Lowest level of a polyomino of 15 squares with free, attractive and repulsive walls

· · · A · ·
B C D E · ·
· F G H I ·
J K L M N O

In the union of these 15 unit squares, a particle has the energy ∫|∇ψ|² + ∮αψ², so that ∂ψ/∂n + αψ = 0 on the boundary. Here α = 3 along the left of J; α = −0.5 along the top of J and the top of I; and α = 0 (free, or Neumann) on every other wall. Bound the lowest eigenvalue λ, in the continuum, and decide its sign. How does λ respond to a change of one wall?

Bounds are rounded outwards (lower ones down, upper ones up). Gaps come from the printed numbers.

A constant ψ gives λ ≤ (3×1 − 0.5×2)/15 = 2/15. Along a straight run of squares, the energy per unit probability is at least the lowest level of an interval with the same length and end coefficients.

direction | runs | length | α at the ends | level ≥
along x | A | 1 | 0, 0 | 0
along x | BCDE, FGHI | 4 | 0, 0 | 0
along x | JKLMNO | 6 | 0, 3 | 0.0615
along y | AEHM | 4 | 0, 0 | 0
along y | B, O | 1 | 0, 0 | 0
along y | CFK, DGL | 3 | 0, 0 | 0
along y | IN | 2 | −0.5, 0 | −0.3599
along y | J | 1 | −0.5, 0 | −0.5956

No square's two runs are cheaper than J's, so slicing gives λ ≥ −0.5341.

From above, try a piecewise bilinear ψ with these corner values:

 ·  ·  · 11 11  ·  ·
 9  9 10 11 11  ·  ·
 9  9  9 11 14 20  ·
 2  7  9 11 13 13 13
 2  6  9 11 12 13 13

Summed over A to O, ∫|∇ψ|² = (0 + 0 + 4 + 16 + 36 + 16 + 24 + 40 + 186 + 124 + 40 + 24 + 16 + 4 + 0)/6 = 265/3 and ∫ψ² = (4356 + 2916 + 3082 + 3790 + 4986 + 2608 + 3612 + 5422 + 8184 + 712 + 2182 + 3612 + 4978 + 5854 + 6084)/36 = 31189/18. The integral of ψ² is 943/3 where α = −0.5 and 4 where α = 3. So λ ≤ −1023/31189 ≤ −0.03280.

Hersch's method gives each shared edge its own number p, and adds p∫ψ² over that edge to the energy on one side and −p∫ψ² on the other, which changes nothing in total. Each square then separates into intervals with these Robin coefficients at their ends (α at walls), and λ is at least the lowest square's level. The table gives each interval's two coefficients and its ground state, with rounded constants and coordinates measured within the square, and adds up the exact levels, each rounded down.

square | x ends: ground state | y ends: ground state | level ≥
A | (0, 0): 1 | (−0.049, 0): cosh(0.223(1−y)) | −0.0499
B | (0, −0.049): cosh(0.223x) | (0, 0): 1 | −0.0499
C | (0.049, −0.114): cosh(0.269x + 0.18) | (0.023, 0): cos(0.151(1−y)) | −0.0722 + 0.0228 = −0.0494
D | (0.114, −0.145): cosh(0.219x + 0.58) | (−0.002, 0): cosh(0.0447(1−y)) | −0.0481 − 0.0021 = −0.0502
E | (0.145, 0): cos(0.372(1−x)) | (−0.216, 0.049): cosh(0.433(1−y) + 0.11) | 0.1382 − 0.1880 = −0.0498
F | (0, −0.175): cosh(0.431x) | (0.169, −0.023): cos(0.368y − 0.43) | −0.1858 + 0.1354 = −0.0504
G | (0.175, −0.196): cosh(0.236x + 0.95) | (0.004, 0.002): cos(0.0774y − 0.052) | −0.0557 + 0.0059 = −0.0498
H | (0.196, −0.444): cosh(0.604x + 0.34) | (0.11, 0.216): cos(0.561y − 0.19) | −0.3645 + 0.3148 = −0.0497
I | (0.444, 0): cos(0.621(1−x)) | (0.211, −0.5): cosh(0.660y + 0.33) | 0.3854 − 0.4353 = −0.0499
J | (3, −0.495): sin(0.739x + 0.24) | (0, −0.5): cosh(0.772y) | 0.5463 − 0.5956 = −0.0493
K | (0.495, −0.237): cos(0.360x − 0.94) | (0, −0.169): cosh(0.423y) | 0.1294 − 0.1790 = −0.0496
L | (0.237, −0.229): sinh(0.215x + 1.5) | (0, −0.004): cosh(0.0633y) | −0.0462 − 0.0041 = −0.0503
M | (0.229, −0.132): cos(0.254x − 0.73) | (0, −0.11): cosh(0.338y) | 0.0646 − 0.1142 = −0.0496
N | (0.132, 0.049): cos(0.420x − 0.30) | (0, −0.211): cosh(0.476y) | 0.1766 − 0.2268 = −0.0502
O | (−0.049, 0): cosh(0.223(1−x)) | (0, 0): 1 | −0.0499

Hence λ ≥ −0.0504, set by F. Subdividing tightens this. Each row below uses the optimal p on its grid for the lower bound, and Rayleigh–Ritz with piecewise biquadratic functions for the upper one. The best trial state's kinetic energy is 0.0668. Graded parts grow as 1:3:5:… from both ends.

parts per side | numbers p | functions | lower | upper | gap/kinetic energy | time
1 | 19 | 83 | −0.0498 | −0.0417 | 12% | 6 ms
2 equal | 98 | 285 | −0.0459 | −0.0426 | 4.9% | 10 ms
4 graded | 436 | 1049 | −0.04400 | −0.04307 | 1.4% | 30 ms
8 graded | 1832 | 4017 | −0.04340 | −0.04315 | 0.37% | 0.1 s
16 graded | 7504 | 15713 | −0.043233 | −0.043170 | 0.094% | 0.5 s

The attraction pulls λ below zero, which the bilinear trial state is the first to prove.

With a single wall changed, the same two methods give these enclosures of λ, for seven of the 14 walls.

wall | α | lower | upper
left of J | 3 → 0 | −0.1163 | −0.1160
top of I | −0.5 → 0 | 0.02263 | 0.02265
top of J | −0.5 → 0 | −0.03782 | −0.03769
bottom of JKLMNO | 0 → ∞ | 0.1877 | 0.1879
bottom of B | 0 → ∞ | −0.00982 | −0.00848
right of O | 0 → ∞ | 0.01427 | 0.01441
left of B | 0 → ∞ | −0.02143 | −0.02128